Young-diagram inequalities for the SU(3) J₁–J₂ chain

For each n ∈ ℤ, the site aₙ has three states (colours), P swaps two sites, and

H = Σₙ [P(aₙ, aₙ₊₁) + P(aₙ, aₙ₊₂)].

Bound the ground-state energy per site, e, in exact rationals.

Bounds and percentage ranges are rounded outwards (lower ends down, upper ends up), but values after ≈ are rounded to the nearest. The gap and percentages come from the printed bounds.

Averaged over n, let x = ⟨P(aₙ, aₙ₊₁)⟩ and y = ⟨P(aₙ, aₙ₊₂)⟩, so that e = x + y. A block here is two groups of sites, with one coupling inside each and one between them. The sum P(A) of all swaps in a group equals Σ(column − row) over the boxes of its Young diagram, which has at most three rows and is written by row lengths. The swaps across are P(A; B) = P(A ∪ B) − P(A) − P(B), and α⊗β → γ gives the diagrams of A, B and A ∪ B. A block's lowest level is a linear inequality on the means, and a linear program combines these.

Single bonds give x ≥ −1 and y ≥ −1, so e ≥ −1 − 1 = −2. Such blocks of three gain nothing in x and y alone.

Blocks of four sites:
- P(a₁, a₄; a₂, a₃) is least for [11]⊗[2] → [211], at −2 + 1 − 1 = −2, tied with [2]⊗[11] → [211] and [2]⊗[2] → [22], so x + y ≥ −1 (the last optimum had −2).
Then e = (x + y) ≥ −1. An optimal point is x = 0, y = −1. Such blocks of five or six gain nothing in x and y alone.

All two-group blocks of up to six among seven consecutive sites, with 6 unknowns, stay at −1.

From above, take products of antisymmetrized blocks. A swap is −1 inside one, and between blocks its mean is the chance of equal colours. Periods of 1, 2, 3 and 4 sites were searched.
- Single sites, repeated every three sites: give colour 1 to a₁, colour 2 to a₂ and colour 3 to a₃. Then x = 0 and y = 0, so e ≤ 0.
- Pairs, repeated every three sites: antisymmetrize a₂a₃ in colours {1, 2}; give colour 3 to a₁. Then x = (2×0 − 1)/3 = −1/3 and y = (2×0 + 1/2)/3 = 1/6, so e ≤ −1/6 ≈ −0.1667.
- Up to three sites, repeated every three sites: antisymmetrize a₁a₂a₃ in a singlet. Then x = (−2×1 + 1/3)/3 = −5/9 and y = (−1 + 2×1/3)/3 = −1/9, so e ≤ −2/3 ≈ −0.6667.

Numerically, weighted clusters of 9 sites certify e ≥ −0.873 (4 s), and a matrix-product state of bond dimension 32 certifies e ≤ −0.789 (1 s). The gap between the rational bounds −1 and −2/3 is 0.333, about 23% of the best upper bound's depth below the infinite-temperature energy of 2/3. By the numerical bounds, the rational lower bound's own error is 38 to 64% of that gap.

The matrix-product state has x = −0.509 and y = −0.280 (uncertified).

With coupling J on the y bonds, e = x + Jy. Other blocks then matter too:
- 2P(a₁, a₃; a₂) − P(a₁, a₃) is least for [11]⊗[1] → [111], at 2(−3 + 1) − (−1) = −3, tied with [2]⊗[1] → [21], so 4x − y ≥ −3.

J | optimal x, y | e ≥
0 to 1 | −4/5, −1/5 | −4/5 − (1/5)J
1 to 4 | 0, −1 | −J